Stark shift of 4-fluorooxazole at 3 kV/cm

Treat 4-fluorooxazole (SMILES Fc1cocn1) as a rigid rotor with principal axes a, b and c, ignoring nuclear spin. Its calculated dipole (B3LYP/def2-SVPD) is 1.78 D along the a axis and 1.37 D along the b axis. With no angular momentum about the field, a state is a function of the field's direction n = (x, y, z) in the frame (a, b, c). In GHz, with its rounded rotational constants, a coupling of 0.5034 per D·kV/cm and L = −i n×∇ on the unit sphere,

H = 9.79 L_x² + 3.66 L_y² + 2.66 L_z² − 2.69x − 2.07y.

Bound its lowest eigenvalue E, and how well 3 kV/cm orients the dipole. All claims are about this model, not about experiment.

Bounds, including derived ones and any figure marked "at least", are rounded outwards (lower ones down, upper ones up), and the field term's minimum is rounded down. Gaps and percentages come from the printed bounds.

The field term alone gives E ≥ −3.39426. To use the kinetic energy, take Barta's bound E ≥ min Hψ/ψ with ψ = exp(k·n). The linear part of this local energy is (6.32k_x − 2.69)x + (12.45k_y − 2.07)y, when k_z = 0, and the rest is −9.79(n×k)_x² − 3.66(n×k)_y² − 2.66(n×k)_z². Cancelling the linear part, with k ≈ (0.426, 0.166, 0), proves E ≥ −0.934. The better choice k = (0.35, 0.15, 0) has

Hψ/ψ ≈ −0.478x − 0.2025y − 0.0599x² + 0.2793xy − 0.3259y² − 0.6686z².

Add 0.669(x² + y² + z² − 1), which is zero, and complete the squares:

0.6091(x + 0.2293y − 0.3923)² + 0.3111(y − 0.1493)² + 0.000375z² − 0.7697.

Done in exact fractions, this gives E ≥ −0.770.

From above, k = (0.4, 0.16, 0) has |⟨n⟩| = coth 2|k| − 1/(2|k|) = 0.273930, with |k| = 0.430813, and energy (0.273930/0.430813)(3.16·0.4² + 6.225·0.16² − 2.69·0.4 − 2.07·0.16). Hence E ≤ −0.4719.

For a convergent ladder, keep the spherical harmonics up to J, and within the rest replace the field term by its minimum, about −3.39426. That lowers H and leaves only shell J + 1 coupled; higher shells lie above 2.66(J + 2)(J + 3) − 3.39426. At J = 0 the coupled levels solve E = −2.69²/[3(2.926 − E)] − 2.07²/[3(9.056 − E)], the rest of shell 1 lies at 10.056, and the bound is the least of all these.

J | lower | Ritz (upper) | gap/|E| | time
0 | −0.80 | 0 | 169% | 5 ms
1 | −0.4752 | −0.4660 | 1.9% | 6 ms
2 | −0.473761 | −0.473735 | 0.0055% | 6 ms
3 | −0.47375863 | −0.47375860 | 6.3×10⁻⁶% | 7 ms

So the exponentials miss E by 63% from below and 0.39% from above, and the ladder passes them at J = 1 and J = 2. Second-order perturbation theory, −(2.69²/6.32 + 2.07²/12.45)/3 = −0.4964, is too low by at least 0.022. Harmonic libration about the field, with quanta 4.249 and 6.350, gives half their sum less 3.39426, or 1.9052, too high by at least 2.3. Taken alone, the dipole along a gives [−0.36625, −0.36624] and the dipole along b gives [−0.11401, −0.11400]; their sum is too low by at least 0.0064.

E is concave in the field, and its slope against the relative field is −√(2.69² + 2.07²)⟨cos⟩, for the angle between dipole and field. At 2.97 and 3.03 kV/cm it is at least −0.46473 and −0.482864, against at most −0.473758 midway. So (−0.46473 + 0.473758)/0.01 ≤ √(2.69² + 2.07²)⟨cos⟩ ≤ (−0.473758 + 0.482864)/0.01, and for 4-fluorooxazole ⟨cos⟩ lies in [0.2659, 0.2683]. The last Ritz state has ⟨n⟩ = (0.258, 0.103, 0), uncertified, for a dipole along (0.793, 0.61, 0). The next eigenvalue of this H, 6.32 above E without a field, lies in [6.473516, 6.473518] by the last row's matrices, which is 6.94727 to 6.94728 above it.

Gaps and ratios use the printed bounds unless stated. Intermediate decimals and uncertified values are each rounded from full precision, but the libration estimate uses the printed ones. The comparisons with E use the table's best bounds, which are tighter than the worked exponentials'.